Two-electron density-matrix bounds for doublet NiOH, (9e, 6o)

The model geometry, chosen for the doublet, is Cs, with these bond lengths in Å: Ni–O 1.72; O–H 0.98. Angle: H–O–Ni 108°. H is the Coulomb Hamiltonian of 9 electrons in the 6 natural orbitals of a ²A″ CASSCF/cc-pVDZ solution, with 14 inner orbitals (11 a′, 3 a″) kept full. This finite model is defined by its integrals in double precision, and its lower bounds say nothing about the continuum.

Orbitals (Cs labels; main atomic weights):
1 (a′), 2 (a″): Ni 3d
3 (a′): σ(Ni–O); O 2p 83%
4 (a′): on Ni; Ni 3d 54%, Ni 4s 42%
5 (a″): Ni 3d
6 (a′): on Ni; Ni 4s 43%, Ni 3d 40%

The determinant Φ with occupations |222210⟩ and unpaired spins up lies at −1582.2159 hartree. E is H's lowest doublet eigenvalue, in millihartree (mEh) from there, and −E will be called the correlation energy. How closely does each positivity condition bound E, and what does it forbid?

Energy bounds are rounded outwards (lower ones down, upper ones up). The gaps and percentages that follow come from the printed numbers, and are rounded up where marked ≤ and down where marked ≥.

⟨H⟩ is linear in the one- and two-electron density matrices (the moments), so its minimum under conditions that every state obeys is a lower bound, here certified in interval arithmetic. The minimizing moments are called the optimum. With annihilators a, occupations n = a†a and their total N, ⟨B†B⟩ ≥ 0 for any linear combination B of monomials aa (D), a†a† (Q) or a†a (G). For aaa (T1) or a†aa (T2), the three-electron terms cancel in ⟨B†B + BB†⟩ ≥ 0. With S_z = S = 1/2, the sum rules are ⟨X(N↑ − 5)⟩ = ⟨X(N↓ − 4)⟩ = ⟨XS₊⟩ = 0 for X = 1 or a†a. They fix 10 ↑↑, 20 ↑↓ and 6 ↓↓ electron pairs, and 0, 2 and 1 hole pairs. The 500 distinct moments fill blocks of these sizes.
operators | A′ | A″
D, Q, ΔS_z = 0 | 20 | 16
D, Q, ΔS_z = ±1 | 7 | 8
G, ΔS_z = 0 | 40 | 32
G, ΔS_z = ±1 | 20 | 16
T1, ΔS_z = ±1/2 | 44 | 46
T1, ΔS_z = ±3/2 | 8 | 12
T2, ΔS_z = ±1/2 | 156 | 150
T2, ΔS_z = ±3/2 | 44 | 46

H couples Φ by V = 151 mEh to a function with occupations |222012⟩ that lies Δ = 208 above it, so those two alone reach about Δ/2 − √(V² + Δ²/4) = −79. Full CI (34 ²A″ functions) gives a state Ψ with the leading weights |222210⟩ 0.672, |222012⟩ 0.191, |222111⟩ 0.135, |220212⟩ 0.00080, |112221⟩ 0.00041 and occupations 1.999, 1.999, 1.998, 1.482, 1.001, 0.520. Ψ proves E ≤ −93.8732 and is numerically exact, so a lower bound's gap to that is its own slack. Among cheaper upper bounds, CISD (25 functions) gives −93.852, with excitations counted by orbital occupations.

In the ladder, Pauli caps each spin orbital at one electron. An eigenvalue is the least value of a condition's mean square over B with coefficients of norm 1, and the last column has those below −10⁻⁵ of the next two conditions, at each optimum.
conditions | E ≥ | gap | gap over −E | seconds | eigenvalues
D | −5395 | 5301.1268 | 5647% | 0.1 | Q −3.5, G −15
D+Pauli | −3215 | 3121.1268 | 3325% | 0.1 | Q −1.0, G −6.4
DQ | −108.23 | 14.3568 | 15% | 0.1 | G −0.24, T1 −0.24
DG | −115.3 | 21.4268 | 23% | 0.2 | Q −0.19, T1 −0.054
DQG | −93.8882 | 0.0150 | 0.016% | 0.3 | T1 −0.00004, T2 −0.00038
DQG+T1 | −93.8875 | 0.0143 | 0.015% | 0.5 | T2 −0.00037
DQG+T2 | −93.8733 | 0.0001 | ≤ 0.00011% | 2.5 | –
DQG+T1+T2 | −93.8733 | 0.0001 | ≤ 0.00011% | 2.5 | –

D alone lets orbital 3 [σ(Ni–O)] hold 4.17 electrons, and Pauli closes 41% of the D gap.

The D+Pauli optimum violates Q, for example on orbital 3 [σ(Ni–O)]. For B = a†₃↑a†₃↓, B†B = (1−n₃↑)(1−n₃↓) = 1 − n₃↑ − n₃↓ + n₃↑n₃↓ has the mean 0.001 in Ψ, but −0.944 in that optimum. In all, Q closes 99.5% of the D+Pauli gap. Imposing this inequality alone gives E ≥ −2999, or 7.0% of the gain from Q.

The DQ optimum violates G, for example on orbitals 4, 6 [on Ni]. Take B₁ = a†₆↑a₄↑ and B₂ = a†₄↓a₆↓.
rounded mean of | Ψ | DQ
B₁†B₁ = n₄↑(1−n₆↑) = n₄↑ − n₄↑n₆↑ | 0.695 | 0.620
B₂†B₂ = (1−n₄↓)n₆↓ = n₆↓ − n₄↓n₆↓ | 0.214 | 0.074
B₁†B₂ = a†₄↑a₆↑a†₄↓a₆↓ = a†₄↑a†₄↓a₆↓a₆↑ | −0.358 | −0.345
In the last column the cross term's size exceeds the Cauchy–Schwarz limit √(0.620×0.074) = 0.214. For B = B₁ + 2B₂, ⟨B†B⟩ = 0.620 + 4×0.074 − 4×0.345 = −0.464, against 0.119 in Ψ. In all, G closes 99.9% of the DQ gap. Imposing this 2×2 block alone gives E ≥ −106.13, or 15% of the gain from G. All of G on these 2 orbitals gives E ≥ −102.61, or 39% of that gain.

The DG optimum violates Q, for example on orbitals 2 [Ni 3d] and 4, 6 [on Ni]. Take B₁ = a†₄↓a†₆↑ and B₂ = a†₂↑a†₂↓.
rounded mean of | Ψ | DG
B₁†B₁ = (1−n₄↓)(1−n₆↑) = 1 − n₄↓ − n₆↑ + n₄↓n₆↑ | 0.023 | 0.079
B₂†B₂ = (1−n₂↑)(1−n₂↓) = 1 − n₂↑ − n₂↓ + n₂↑n₂↓ | 0.000 | 0.005
B₁†B₂ = a₆↑a₄↓a†₂↑a†₂↓ = a†₂↑a†₂↓a₆↑a₄↓ | −0.002 | −0.090
For B = B₁ + B₂, the last column gives ⟨B†B⟩ = 0.079 + 0.005 − 2×0.090 = −0.096, against 0.019 in Ψ. In all, Q closes 99.9% of the DG gap. Imposing this 2×2 block alone gives E ≥ −114.9, or 1.9% of the gain from Q. All of Q on these 3 orbitals gives E ≥ −111.38, or 18% of that gain.

T1 closes 4.7% of the DQG gap. Its eigenvalue −0.00004 at that optimum belongs to B = 0.65 a₆↓a₆↑a₄↓ − 0.62 a₆↓a₄↓a₄↑ + 0.28 a₆↓a₆↑a₃↓ + 0.24 a₆↓a₄↑a₃↓ − 0.15 a₆↑a₄↓a₃↓ + …

The DQG optimum violates T2, for example on orbitals 4 [on Ni], 5 [Ni 3d] and 6 [on Ni]. Take B₁ = a†₆↑a₅↓a₄↓ and B₂ = a†₄↑a₅↓a₄↓ (braces are anticommutators).
rounded mean of | Ψ | DQG
{B₁†, B₁} = n₄↓n₅↓(1−n₆↑) + (1−n₄↓)(1−n₅↓)n₆↑ = n₆↑ + n₄↓n₅↓ − n₄↓n₆↑ − n₅↓n₆↑ | 0.19112 | 0.19094
{B₂†, B₂} = (1−n₄↑)n₄↓n₅↓ + n₄↑(1−n₄↓)(1−n₅↓) | 0.02267 | 0.02262
{B₁†, B₂} = −[n₄↓n₅↓ − (1−n₄↓)(1−n₅↓)]a†₄↑a₆↑ = (1 − n₄↓ − n₅↓)a†₄↑a₆↑ | −0.06578 | −0.06580
In the last column the cross term's size exceeds the Cauchy–Schwarz limit √(0.19094×0.02262) = 0.06572. For B = 6B₁ + 17B₂, ⟨B†B + BB†⟩ = 36×0.19094 + 289×0.02262 − 204×0.06580 = −0.01218, against 0.01283 in Ψ. In all, T2 closes 99.3% of the DQG gap. Imposing this 2×2 block alone gives E ≥ −93.8880, or 1.3% of the gain from T2. All of T2 on these 3 orbitals gives E ≥ −93.8880, or 1.3% of that gain.

The DQG+T1 optimum violates T2, for example on orbitals 2 [Ni 3d], 3 [σ(Ni–O)] and 5 [Ni 3d]. Take B₁ = a†₂↑a₅↓a₃↓ and B₂ = a†₃↑a₅↓a₂↓.
rounded mean of | Ψ | DQG+T1
{B₁†, B₁} = (1−n₂↑)n₃↓n₅↓ + n₂↑(1−n₃↓)(1−n₅↓) = n₂↑ − n₂↑n₃↓ − n₂↑n₅↓ + n₃↓n₅↓ | 0.00105 | 0.00108
{B₂†, B₂} = n₂↓(1−n₃↑)n₅↓ + (1−n₂↓)n₃↑(1−n₅↓) | 0.00012 | 0.00005
{B₁†, B₂} = −[n₅↓ + (1−n₅↓)]a†₃↑a†₃↓a₂↓a₂↑ = −a†₃↑a†₃↓a₂↓a₂↑ | −0.00031 | −0.00033
In the last column the cross term's size exceeds the Cauchy–Schwarz limit √(0.00108×0.00005) = 0.00023. For B = B₁ + 3B₂, ⟨B†B + BB†⟩ = 0.00108 + 9×0.00005 − 6×0.00033 = −0.00045, against 0.00027 in Ψ. In all, T2 closes 99.3% of the DQG+T1 gap. Imposing this 2×2 block alone gives E ≥ −93.8873, or 1.4% of the gain from T2. All of T2 on these 3 orbitals gives E ≥ −93.8873, or 1.4% of that gain.

The optima's moments, here and above, are uncertified. In this selection, n with no arrow counts both spins, and S is an orbital's spin.
rounded mean of | Ψ | DQG+T1+T2 | DQG+T1 | DQG | DQ
n₁ | 1.999 | 1.999 | 1.999 | 1.999 | 1.972
n₂ | 1.999 | 1.999 | 1.999 | 1.999 | 1.941
n₃ | 1.998 | 1.998 | 1.998 | 1.998 | 1.834
n₄ | 1.482 | 1.482 | 1.482 | 1.482 | 1.377
n₅ | 1.001 | 1.001 | 1.001 | 1.001 | 1.283
n₆ | 0.520 | 0.520 | 0.520 | 0.520 | 0.594
a†₆↑a†₆↓a₄↓a₄↑ | −0.358 | −0.358 | −0.358 | −0.358 | −0.345
a†₆↑a†₆↓a₃↓a₃↑ | −0.023 | −0.023 | −0.023 | −0.023 | −0.023
a†₄↑a†₄↓a₃↓a₃↑ | 0.012 | 0.012 | 0.012 | 0.012 | 0.010
S₅·S₆ | −0.068 | −0.068 | −0.068 | −0.068 | −0.093
S₄·S₅ | −0.068 | −0.068 | −0.068 | −0.068 | −0.091

So −93.8733 ≤ E ≤ −93.8732. CISD provably holds at least 93.852/93.8882 ≥ 99.9% of the correlation energy by DQG, and 93.852/93.8733 ≥ 99.9% by DQG+T1+T2.